The ground-state spin of Fe₈ as a strip of 6 edge-sharing triangles

All 8 sites are Fe³⁺ (s = 5/2). H = Σ J Sᵢ·Sⱼ over 13 bonds (model values, cm⁻¹):
J = 60 on 1–2, 2–3, 3–4, 4–5, 5–6, 6–7, 7–8
J = 50 on 1–3, 3–5, 4–6, 6–8
J = 20 on 2–4, 5–7
Without diagonalizing, which total spin from 0 to 20 has the least energy E(S)? M is the total Sᶻ.

Bounds are rounded outwards (lower ones down, upper ones up). Differences and the percentage come from the printed bounds.

Lieb–Mattis fails on the loop 1–2–3–1, with its 3 antiferromagnetic bonds. A best collinear state turns 2, 3, 6, 7 down and frustrates 2–3, 4–5, 6–7, for an energy −4125 + 2×1125 = −1875 and |M| = 0.

S(A) sums the spins on the sites A, and a ⊗ b → c gives the sizes of two spins and of their sum. In a coupled state Sᵢ acts as gᵢS(A) (projection theorem), with g = 1 at first. Joining A to B adds the energy K times the product S(A)·S(B), where K = Σ J gᵢgⱼ over the bonds between them:
  S₁ with S₂, 5/2 ⊗ 5/2 → 1: product (2 − 8.75 − 8.75)/2 = −7.75, K = 60, energy −465; g scales by 1/2 and 1/2.
  S₄ with S₅, 5/2 ⊗ 5/2 → 4: product (20 − 8.75 − 8.75)/2 = 1.25, K = 60, energy 75; g scales by 1/2 and 1/2.
  S(1,2) with S(4,5), 1 ⊗ 4 → 5: product (30 − 2 − 20)/2 = 4, K = 20×(1/2)×(1/2) = 5, energy 20; g scales by (2 + 4)/30 = 1/5 and 4/5.
  S₇ with S₈, 5/2 ⊗ 5/2 → 1: product (2 − 8.75 − 8.75)/2 = −7.75, K = 60, energy −465; g scales by 1/2 and 1/2.
  S(1,2,4,5) with S₃, 5 ⊗ 5/2 → 5/2: product (8.75 − 30 − 8.75)/2 = −15, K = 50×(1/10) + 60×(1/10) + 60×(2/5) + 50×(2/5) = 55, energy −825; g scales by (30 − 15)/8.75 = 12/7 and −5/7.
  S(1…5) with S(7,8), 5/2 ⊗ 1 → 7/2: product (15.75 − 8.75 − 2)/2 = 2.5, K = 20×(1/2)×(24/35) = 48/7, energy 120/7; g scales by (8.75 + 2.5)/15.75 = 5/7 and 2/7.
  S(1…5,7,8) with S₆, 7/2 ⊗ 5/2 → 1: product (2 − 15.75 − 8.75)/2 = −11.25, K = 50×(24/49) + 60×(24/49) + 60×(1/7) + 50×(1/7) = 3410/49, energy −76725/98.
So min E ≤ −2×465 + 75 + 20 − 825 + 120/7 − 76725/98 < −2425.7, with S = 1. A matrix-product state certifies E(2) ≤ −2571.5. Any sector with a lower bound above that is out.

Split H − 214M into solvable pieces, whose minima add up to a lower bound. M′ is a piece's own M:
  8 S₁·S₂ − 40M′ is least at 5/2 ⊗ 5/2 → 4: 8×1.25 − 40×4 = −150; likewise S₇·S₈
  6 S₂·S(1,4) − 39M′ is least at 5/2 ⊗ 5 → 11/2: 6×(−1.5) − 39×(11/2) = −223.5; likewise S₇·S(5,8)
  4 S₃·S(1,5) − 4M′ is least at 5/2 ⊗ 5 → 5/2: 4×(−15) − 4×(5/2) = −70; likewise S₆·S(4,8)
  23 S(1,2,3)² − 114M′ is least at spin 3/2: 23×3.75 − 114×(3/2) = −84.75; likewise S(6,7,8)²
  7 S(2,3,4)² − 21M′ is least at spin 1/2: 7×0.75 − 21×(1/2) = −5.25; likewise S(5,6,7)²
  15 S(3,4,5)² − 75M′ is least at spin 3/2: 15×3.75 − 75×(3/2) = −56.25; likewise S(4,5,6)²
  16 S(3,6)·S(4,5) is least at 5 ⊗ 5 → 0: 16×(−30) = −480
Bonds in several pieces get their full J: 46 + 8 + 6 = 60 on 1–2; 46 + 4 = 50 on 1–3; 46 + 14 = 60 on 2–3; 14 + 6 = 20 on 2–4; 30 + 16 + 14 = 60 on 3–4; 30 + 16 + 4 = 50 on 3–5; 2×30 = 60 on 4–5 (and bonds equivalent by symmetry). The pieces' fields total 114 + 40 + 39 + 4 = 197 on 1, 8; 114 + 40 + 39 + 21 = 214 on 2, 7; 114 + 75 + 21 + 4 = 214 on 3, 6; 2×75 + 39 + 21 + 4 = 214 on 4, 5. The field missing on single spins costs at most 2×17×(5/2) = 85. Subtract the squares' s(s+1) terms, 2362.5. The sum is −2×150 − 2×223.5 − 2×70 − 2×84.75 − 2×5.25 − 2×56.25 − 480 − 85 − 2362.5 = −4107, so at M = S, E(S) ≥ −4107 + 214S. That reaches −2571.5 at S ≈ 7.18, and excludes S ≥ 8.

A moment bound minimizes ⟨H⟩ requiring only ⟨O†O⟩ ≥ 0 for spin polynomials O of a given degree (at degree 3, scalars and vectors on connected sites), and that S² acts as S(S+1) in the moments used. Optimality adds two facts about a sector's lowest state: ⟨[H, Sᵢ·Sⱼ×Sₖ]⟩ = 0, and ⟨[O, [H, O]]⟩ ≥ 0 for O = Σ c Sᵢ·Sⱼ. Certified bounds on E(S) (costs are for S = 2), with a dash where one wasn't run:
S | multiplets | degree 1 (16 moments, <0.1 s) ≥ | degree 2 (230, 0.1 s) ≥ | + optimality (230, 0.3 s) ≥ | + degree 3 (1127, 2 s) ≥ | trial ≤
0 | 2666 | −2897.8 | −2568.7 | – | – | –
1 | 7700 | −2974.7 | −2598.3 | −2595.1 | −2574.9 | −2570.8
2 | 11,900 | −2997.9 | −2600.3 | −2597.2 | −2576.3 | −2571.5
3 | 14,875 | −2993.0 | −2575.0 | −2572.0 | −2551.1 | −2546.6
4 | 16,429 | −2961.3 | −2522.6 | – | – | –
5 | 16,576 | −2903.3 | −2443.4 | – | – | –
6 | 15,520 | −2819.0 | −2337.6 | – | – | –
7 | 13,600 | −2708.8 | −2205.1 | – | – | –
The spins not listed are already excluded.

Degree 1 removes none; degree 2 removes S = 0 and 4 to 7; optimality removes none; degree 3 removes S = 3. E(2) is enclosed to 4.8 cm⁻¹ (0.19% of 2571.5). The bounds don't decide between S = 1 and 2. The trial energy for S = 1 is 0.7 cm⁻¹ above that for 2, and E(1) is enclosed to 4.1. The collinear 0 is ruled out.

Uncertified mean ⟨Sᶻᵢ⟩ at M = S = 2 in the last relaxation (trial state in brackets): 1.06 (1.06) on {1,8}, 0.24 (0.24) on {2,7}, −1.60 (−1.60) on {3,6}, 1.30 (1.30) on {4,5}.